Energy bounds for the spin-1 Heisenberg chain with bonds from the substitution A → AB, B → AAA

An infinite chain has spins Sₙ of length 1 (ħ = 1). A bond of type A adds Sₙ·Sₙ₊₁ to H, and one of type B adds 0.5 Sₙ·Sₙ₊₁. The letters are those of the infinite word that A → AB, B → AAA generates. Bound the ground-state energy per site, e.

Bounds are rounded outwards (lower ones down, upper ones up). Gaps come from the printed bounds.

The word begins ABAAAABABABABAAAABAAAABA. The letter counts transform by [[1, 3], [1, 0]], with leading eigenvalue (1 + √13)/2, so A and B have frequencies (5 − √13)/2 and (−3 + √13)/2. Counting longer words in the substituted ones gives theirs likewise. Share each term equally among the windows of three spins that hold it. H is the sum of the windows' operators, so e is at least the mean of their lowest levels.

bonds | frequency | operator | lowest level
AA | 4 − √13 | 0.5 S₁·S₂ + 0.5 S₂·S₃ | −1.5
AB | (−3 + √13)/2 | 0.5 S₁·S₂ + 0.25 S₂·S₃ | −(2 + √7)/4 ≈ −1.1614
BA | (−3 + √13)/2 | 0.25 S₁·S₂ + 0.5 S₂·S₃ | −(2 + √7)/4 ≈ −1.1614

So e ≥ −1.2950.

On five spins equal shares give −1.2601. Shares may depend on the word, if they still add up along the chain. These optimized and rounded ones do better:

bonds | frequency | operator | lowest level
AAAA | (4 − √13)/3 | 0.2 S₁·S₂ + 0.3 S₂·S₃ + 0.3 S₃·S₄ + 0.2 S₄·S₅ | −1.4396
AAAB | (4 − √13)/3 | 0.2 S₁·S₂ + 0.4 S₂·S₃ + 0.45 S₃·S₄ + 0.1 S₄·S₅ | −1.6681
AABA | (4 − √13)/3 | 0.1 S₁·S₂ + 0.25 S₂·S₃ + 0.15 S₃·S₄ + 0.1 S₄·S₅ | −0.8701
ABAA | (4 − √13)/3 | 0.1 S₁·S₂ + 0.15 S₂·S₃ + 0.25 S₃·S₄ + 0.1 S₄·S₅ | −0.8701
ABAB | (−17 + 5√13)/6 | 0.1 S₁·S₂ + 0.15 S₂·S₃ + 0.4 S₃·S₄ + 0.1 S₄·S₅ | −1.1210
BAAA | (4 − √13)/3 | 0.1 S₁·S₂ + 0.45 S₂·S₃ + 0.4 S₃·S₄ + 0.2 S₄·S₅ | −1.6681
BABA | (−17 + 5√13)/6 | 0.1 S₁·S₂ + 0.4 S₂·S₃ + 0.15 S₃·S₄ + 0.1 S₄·S₅ | −1.1210

So e ≥ −1.2408.

From above, cut the chain into blocks in symmetrized ground states, so that cut bonds average to zero. For example, open blocks have ground energies −2.000 for A, −1.000 for B, −4.646 for AAA, −3.792 for AAB, −4.175 for ABA and −3.000 for BAB. Optimized cuts give e ≤ −0.917 for blocks of up to 2 spins, −1.043 for 4, −1.129 for 6, −1.134 for 8 and −1.163 for 10. With up to six, the main blocks are AAAA (66% of the spins) and ABABA (34%). After 8 substitutions A and B become blocks of 725 and 942 spins that tile the chain with the frequencies of A and B. On them, matrix-product states of bond dimension 16 have energies of at most −874.21 and −1131.39, so the mean energy over the mean length gives e ≤ −1.204.

In the optimized lower bounds below, each window may pass to the next any operator on their common spins, which can beat the shares printed above. A gap is the distance to −1.204, as a fraction of |e| ≈ 1.204.

spins | words | equal shares | gap | optimized | gap | time
3 | 3 | −1.2950 | 7.6% | −1.2950 | 7.6% | 0.1 s
4 | 5 | −1.333 | 11% | −1.290 | 7.1% | 0.4 s
5 | 7 | −1.2601 | 4.7% | −1.240 | 3.0% | 0.9 s
6 | 9 | −1.273 | 5.7% | −1.231 | 2.2% | 7 s

Hence −1.231 ≤ e ≤ −1.204. The lower bound comes from the optimized windows of six spins in this table, by a separate certificate that is not printed.